Exactly solvable pieces for the spin-1 Heisenberg model on the star lattice, J = (1, 2/3)

Spins 1 sit on the infinite star lattice (3.12²). Its 2D cell has six sites (A1 to A6), and A6(0,−1) is A6 shifted by (0,−1) cells. Each cell's nine bonds form two symmetry classes:
class 1, J₁ = 1: A1–A2, A1–A3, A2–A3, A4–A5, A4–A6, A5–A6 (making triangles)
class 2, J₂ = 2/3: A1–A6(0,−1), A2–A4, A3–A5(−1,0) (making dimers)
H = Σ J Sᵢ·Sⱼ counts each bond once, with ħ = 1. Bound the ground-state energy per site, e.

Decimal bounds are rounded outwards (lower ones down, upper ones up). Gaps and percentages come from the printed numbers.

Let cₖ be the mean of ⟨S·S⟩ over class k. The classes have 1 and 1/2 bonds per site, so e = c₁ + (1/3)c₂. An operator inequality on a small piece, averaged over its symmetry copies, constrains c₁ and c₂ in any state. Minimizing e under such constraints gives a lower bound. A piece's sites are numbered as listed, and a sum of spins shares its letter with its quantum number.

Single bonds allow −2 ≤ c₁, c₂ ≤ 1, so e ≥ −8/3, with the optimum c = (−2, −2).

Stars.
(a) On the two-arm star {A1, A2, A3}, K = S₂+S₃ and T = S₁+K give S₁·K = (1/2)T(T+1) − (1/2)K(K+1) − 1, with minimum −3 at (K, T) = (2, 1) (next −2 at (1, 0), then −1 at (1, 1) and (2, 2)). Its two bonds of class 1 give 2c₁ ≥ −3, which the last optimum's −4 violates.
(b) On the three-arm star {A1, A2, A3, A6(0,−1)}, K = S₂+S₃+S₄ and T = S₁+K give S₁·K = (1/2)T(T+1) − (1/2)K(K+1) − 1, with minimum −4 at (K, T) = (3, 2) (next −3 at (2, 1), then −2 at (1, 0)). Its bonds 1–2, 1–3 (class 1) and 1–4 (class 2) give 2c₁ + c₂ ≥ −4, which the last optimum's −6 violates.
By (a) and (b), e = (1/6)(2c₁) + (1/3)(2c₁ + c₂) ≥ −1/2 − 4/3 = −11/6, now at c = (−3/2, −1).

Simplices.
(c) On the triangle {A1, A2, A3}, T = S₁+S₂+S₃ gives S₁·S₂ + S₁·S₃ + S₂·S₃ = (1/2)T(T+1) − 3, with minimum −3 at T = 0 (next −2 at 1, then 0 at 2). Its three bonds of class 1 give 3c₁ ≥ −3, which the last optimum's −9/2 violates.
By (b) and (c), e = (1/3)(2c₁ + c₂) + (1/9)(3c₁) ≥ −4/3 − 1/3 = −5/3, now at c = (−1, −2).

Pieces with weighted inner bonds.
(d) On the tailed triangle {A1, A6(0,−1), A2, A3}, K = S₃+S₄, L = S₂+K and T = S₁+L give S₁·L + S₃·S₄ = (1/2)T(T+1) − (1/2)L(L+1) + (1/2)K(K+1) − 3, with minimum −4 at (K, L, T) = (0, 1, 0) and (1, 2, 1) (next −3). Its bonds 1–3, 1–4, 3–4 (class 1) and 1–2 (class 2) give 3c₁ + c₂ ≥ −4, which the last optimum's −5 violates.
By (d), e = (1/3)(3c₁ + c₂) ≥ −4/3, now at c = (−1, −1).

Trial states give upper bounds.
Point the spins in a plane, with A1 at 0°, A2 at 120°, A3 at 240°, A4 at 300°, A5 at 60°, A6 at 180° in every cell. Then c₁ = cos 120° and c₂ = cos 180°, so e ≤ −5/6 < −0.8333.
Put A3, A4 and A6 down and A1, A2 and A5 up in every cell. Then 4 of 6 and 3 of 3 bonds are antiparallel, so c = (−1/3, −1) and e ≤ −2/3 < −0.6666.
On each antiparallel bond, with i up and j down, now apply exp(−2iθ SˣᵢSʸⱼ), and write s = sin θ, u = cos θ. These gates commute, and a partner of spin S shortens a site's mean spin by u^(2S). Summing 2S over a site's partners gives m = 4 (A1, A2, A4, A6) and 6 (A3, A5). With g = uᵐ⁻¹, a gated bond's ⟨S·S⟩ is multiplied by gᵢgⱼ + s(gᵢ + gⱼ), and any other's by u^(2S) for each partner that its ends don't share:
  c₁ = (1/3)u⁴ − (2/3)u⁸ − (2/3)su³ − (2/3)su⁵
  c₂ = −(2/3)u⁶ − (1/3)u¹⁰ − (4/3)su³ − (2/3)su⁵
At s = 0.25, c ≈ (−0.5151, −1.2351) and e ≤ −0.9268.
Or isolate the triangles {A1, A2, A3} and {A4, A5, A6}, repeated in every cell. Rotation-averaged ground states make all other bonds vanish. On {A1, A2, A3}, the levels are those of (c). So e ≤ (−2 × 3)/6 = −1.

Each row keeps the pieces above it, except in the last column. Gaps run from the exact fractions above to the −1 of the product of pieces, relative to its magnitude.
pieces added | inequalities kept for these pieces (the strongest for each left side) | e ≥ | gap | e ≥ from these and single bonds
single bonds | 4 | −2.6667 | 167% | −2.6667
stars | 3 | −1.8334 | 83% | −1.8334
simplices | 1 | −1.6667 | 67% | −1.6667
pieces with weighted inner bonds | 6 | −1.3334 | 33% | −1.3334
The last column also rests on:
  for simplices, e = (1/3)c₂ + (1/3)(3c₁) ≥ −2/3 − 1 = −5/3
Of the inequalities kept in all rows together, six aren't printed above, as no bound in the table needs them.

So −1.3334 ≤ e ≤ −1.0000. With e ≤ −1, the inequalities above force −1.000 ≤ c₁ ≤ −0.333; c₂ ≤ 0.000.

Varying J₂ alone also uses:
  5c₁ + 2c₂ ≥ −7, from weights 2 (1–2, 1–3, 1–4) and 1 (3–4) on the tailed triangle {A1, A6(0,−1), A2, A3}
The bound is then a broken line:
J₂ | optimal c | e ≥
0 to 4/5 | (−1, −1) | −1 − (1/2)J₂
4/5 to 2 | (−3/5, −2) | −3/5 − J₂